An infinite chain with unequal bonds of InBi, with a cell of 12.1 bohr and model ions

The chain runs along x with period a = 12.1 bohr, and each cell holds In at (0, 0, 0) and Bi at (0.4, 0, 0), given as (x/a, y, z) with y and z in bohr. The atoms are clamped model ions, with Z = 3, r_c = 1.1 for In, and Z = 5, r_c = 1.1 for Bi. They repel as point charges, and attract an electron by −Z[erf(2r/r_c + 2) + erf(2r/r_c − 2)]/2r. Electrons, N = 8 per cell, move in all of three-dimensional space with kinetic energy p²/2 and repulsion 1/r (atomic units). Bound the ground-state energy per cell, e, in the limit of long periodic supercells. Then do the same for a second geometry (zigzag chain), with N = 8. That chain runs along x with period a = 9.1 bohr, and each cell holds In at (0, 1.35, 0) and Bi at (1/2, −1.35, 0), given as (x/a, y, z) with y and z in bohr.

Bounds are rounded outwards (lower ones down, upper ones up). Gaps, percentages and bounds on energy differences come from the printed numbers.

From below. Replace the repulsion by erf(r/s)/r with s = 2.2, which is smaller and has a positive Fourier transform. Its energy then lies above its tangent at any reference charge (Onsager). Neutralize each ion by Gaussian clouds ∝ exp(−r²/w²), with the charges In 3 (w = 2.6); Bi 5 (w = 2). The electrons become independent, and a cloud of charge q adds q erf(r/√(w² + s²))/r to its ion's potential, which makes it short-ranged:

r | 0.7 | 1 | 3 | 4 | 6
In | 0.33 | −0.23 | −0.21 | −0.073 | −0.0064
Bi | 0.78 | −0.16 | −0.26 | −0.071 | −0.0036

The constants per cell are −N/(s√π) = −2.052 for the electrons' self-energy, −5.121 for the clouds', and 0.277 from the leftover repulsions Σqq′ erfc(d/√(w² + w′² + s²))/d between sites at distance d. They come from these pairs, at unrounded d:

pair | d | number per cell | energy
In–Bi | 4.840 | 1 | 0.258
In–Bi | 7.260 | 1 | 0.019
others | – | – | 5×10⁻⁵

Neumann walls can only lower the levels, so cut space at a centred tube of cross-section 12 × 12. Outside it the potential exceeds −0.0100, so nothing there lies below the Fermi level, −0.131. Each screened ion's potential is negative from the walls on, so adding its mirror images lowers the potential inside and makes it periodic. Those bands are certified with 2736 cosine and plane waves, where a Schur complement for the others costs 0.0022, and on 13 k-points, where concavity in k costs 0.0016. With both allowances they sum to at least −1.922, and the occupied ones, with all but the farthest waves' part of that complement, are:

band | parity | near k = 0 | sampled range | electrons | energy
1 | even in y, even in z | −0.432 | −0.432 to −0.431 | 2 | −0.863
2 | even in y, even in z | −0.244 | −0.267 to −0.244 | 2 | −0.513
3 | even in y, even in z | −0.153 | −0.153 to −0.088 | 0.92 | −0.134
4 | odd in y, even in z | −0.135 | −0.135 to −0.130 | 1.54 | −0.205
5 | even in y, odd in z | −0.135 | −0.135 to −0.130 | 1.54 | −0.205
The energies total −1.920. Concavity, the farthest waves and rounding take off another 0.002.

From above. Take Bloch orbitals that vanish on the walls (2291 waves, periodic parts frozen around each of 5 k-points). Confining the electric field to the tube can only raise its energy (Thomson), which bounds the electrostatics by an Ewald sum over mirror images, whose cores only repel. The freezing damps exchange at separation r by no more than a factor 1 − (r/33)², and what lies beyond is negative and dropped.

trial state | kinetic | ions and Hartree ≤ | exchange ≤ | e ≤ | time
unpolarized | 2.212 | −7.678 | −1.644 | −7.11 | 2 s

The lower bound depends on the clouds as follows, each with its own s. The sums list the three constants in the order above, and gaps are relative to the trial state's exchange energy.

clouds | s | constants + bands | e ≥ | gap to −7.11, over 1.644 | time
points (w = 0) | 3 | −1.505 − 6.394 + 0.071 − 1.727 | −9.56 | 149% | 6 s
In 3 (w = 2.6); Bi 5 (w = 2) | 2.2 | −2.052 − 5.121 + 0.277 − 1.922 | −8.82 | 104% | 4 s
In 1.6 (w = 2.1) + 1.4 (w = 3.2); Bi 2.8 (w = 2.1) + 2.2 (w = 2) | 2.2 | −2.052 − 5.051 + 0.300 − 2.014 | −8.82 | 104% | 4 s

At fixed clouds, s trades two losses, measured here in the best trial state: the dropped repulsion erfc(r/s)/r, mirror images included, and the energy of the density's fluctuations about its mean.

s | dropped repulsion | fluctuations | constants + bands | e ≥
0.99 | 0.159 | 3.05 | −4.559 − 6.040 + 0.147 − 0.397 | −10.85
1.5 | 0.361 | 1.63 | −3.009 − 5.684 + 0.188 − 0.804 | −9.31
2.2 | 0.752 | 0.859 | −2.052 − 5.121 + 0.277 − 1.922 | −8.82
2.8 | 1.15 | 0.557 | −1.612 − 4.643 + 0.385 − 3.167 | −9.04
3.3 | 1.51 | 0.411 | −1.368 − 4.273 + 0.495 − 4.257 | −9.41

The walls can also be moved in. The spreads are the electrons' uncertified rms y and z.

tube | potential outside ≥ | e ≥ (Neumann) | spread | e ≤ (Dirichlet) | spread
7 × 7 | −0.27 | −9.52 | some at the floor | −6.51 | 1.26, 1.30
10 × 10 | −0.041 | −8.86 | 1.67, 1.67 | −7.04 | 1.55, 1.55
12 × 12 | −0.0100 | −8.82 | 1.62, 1.62 | −7.11 | 1.62, 1.62

So −8.82 ≤ e ≤ −7.11, a gap of 0.214 per electron. Per cell it is 104% of the trial exchange energy and 24% of the upper bound's size. Narrowing the tube to 7 × 7 costs 0.70 below and 0.60 above, and there the proved floor outside, which is not sharp, limits the Fermi level. At s = 2.2 the two losses make up 44.0% and 50.2% of the gap, and the band sum's allowances 0.2%, which leaves 5.6% for the rest.

The second chain. With s = 2.1 and the clouds In 1.6 (w = 2.3) + 1.4 (w = 2.9); Bi 5 (w = 2), the pair terms include 0.311 from 2 In–Bi at 5.291 and 0.003 from 1 In–In at 9.100. In a tube of 15 × 12, the floor outside is −0.0088 and the bands fill to −0.101:

band | parity | near k = 0 | sampled range | electrons | energy
1 | even in z | −0.409 | −0.409 to −0.388 | 2 | −0.799
2 | even in z | −0.209 | −0.291 to −0.209 | 2 | −0.506
3 | even in z | −0.170 | −0.170 to −0.131 | 2 | −0.302
4 | odd in z | −0.124 | −0.124 to −0.101 | 2 | −0.228
The energies total −1.835. Concavity, the farthest waves and rounding take off another 0.002.

trial state | kinetic | ions and Hartree ≤ | exchange ≤ | e ≤ | time
unpolarized | 2.216 | −7.692 | −1.730 | −7.20 | 1 s

clouds | s | constants + bands | e ≥ | gap to −7.20, over 1.730 | time
points (w = 0) | 3 | −1.505 − 6.394 + 0.072 − 1.812 | −9.64 | 141% | 3 s
In 3 (w = 2.6); Bi 5 (w = 2) | 2.1 | −2.149 − 5.203 + 0.313 − 1.845 | −8.89 | 98% | 3 s
In 1.6 (w = 2.3) + 1.4 (w = 2.9); Bi 5 (w = 2) | 2.1 | −2.149 − 5.211 + 0.315 − 1.837 | −8.89 | 98% | 2 s

s | dropped repulsion | fluctuations | constants + bands | e ≥
0.95 | 0.153 | 3.15 | −4.751 − 6.078 + 0.165 − 0.384 | −11.05
1.5 | 0.380 | 1.56 | −3.009 − 5.695 + 0.219 − 0.833 | −9.32
2.1 | 0.730 | 0.867 | −2.149 − 5.211 + 0.315 − 1.837 | −8.89
2.6 | 1.08 | 0.579 | −1.736 − 4.805 + 0.425 − 2.901 | −9.02
3.2 | 1.55 | 0.384 | −1.410 − 4.348 + 0.596 − 4.271 | −9.44

tube | potential outside ≥ | e ≥ (Neumann) | spread | e ≤ (Dirichlet) | spread
10 × 7 | −0.25 | −9.46 | some at the floor | −6.75 | 1.91, 1.30
13 × 10 | −0.036 | −8.92 | 1.98, 1.72 | −7.16 | 1.97, 1.59
15 × 12 | −0.0088 | −8.89 | 1.95, 1.70 | −7.20 | 2.01, 1.66

So −8.89 ≤ e ≤ −7.20, a gap of 0.211 per electron. Per formula unit, the second energy minus the first lies between −1.78 and 1.62, though the upper bounds alone differ by −0.09.